Testing the harmonic approximation for a quartic potential on the line

A particle on the line has H = −d²/dx² + V with V = 4x⁴ + x²/2 − |x|/2 (ħ²/2m = 1). E₀ is its lowest energy among odd states. Let C be the estimate of E₀ from the harmonic approximation at the minimum of V. Prove or refute the claim E₀ ≥ C.

Bounds are rounded outwards (lower ones down, upper ones up), and in the proof C is rounded towards E₀. Gaps and percentages come from the rounded numbers as printed.

Writing ψ = xf(|x|) makes f a radial function in 3 dimensions, with ∇²f = f″ + 2f′/x and weight x². Below, x stands for |x|.

V has its least value −5/64 at x = 1/4, where its second derivative in x is 4. So C = −5/64 + √2 < 1.34.

For real W(x), integrating ‖f′ + Wf‖² by parts gives H = A†A + U, with A = d/dx + W and U = V + div W − W², where div W = W′ + 2W/x (it is enough to treat f that vanish near x = 0). As A†A ≥ 0, E₀ ≥ inf U, and a number lies under U if the difference can be written with no negative term. With W = ax, U = 4x⁴ + (1/2 − a²)x² − x/2 + 3a, and inf U is largest near a = 2.32. For W = 2x,
  div W = 6 and W² = 4x²
  U = 4x⁴ − 7x²/2 − x/2 + 6
  U − 39/8 = 4x⁴ − 7x²/2 − x/2 + 9/8 = 4(x² − 1/2)² + (1/2)(x − 1/2)² ≥ 0
so E₀ ≥ 39/8 > 4.87. That exceeds C, so the claim is true here.

Upper bound. The mean energy of any trial state is at least E₀. The state f = e^(−a²x²/2) has ⟨xⁿ⁺²⟩/⟨xⁿ⟩ = (n + 3)/(2a²) and ⟨x⟩ = 2/(√π·a), and kinetic energy 3a²/2. So ⟨H⟩ = 3a²/2 + 15/a⁴ + 3/(4a²) − 1/(√π·a), which has a minimum near a = 1.65, and a = 5/3 gives E₀ ≤ 25/6 + 243/125 + 27/100 − 3/(5√π) < 6.05.

So 4.87 ≤ E₀ ≤ 6.05, a gap of 20% of the height above the bottom of the well (6.04). Numerically (uncertified) E₀ ≈ 5.965. On the same scale the lower bound misses it by 18%, and the upper by 1.4%. C ≈ 1.336 lies below the numerical E₀ by 77% of that scale.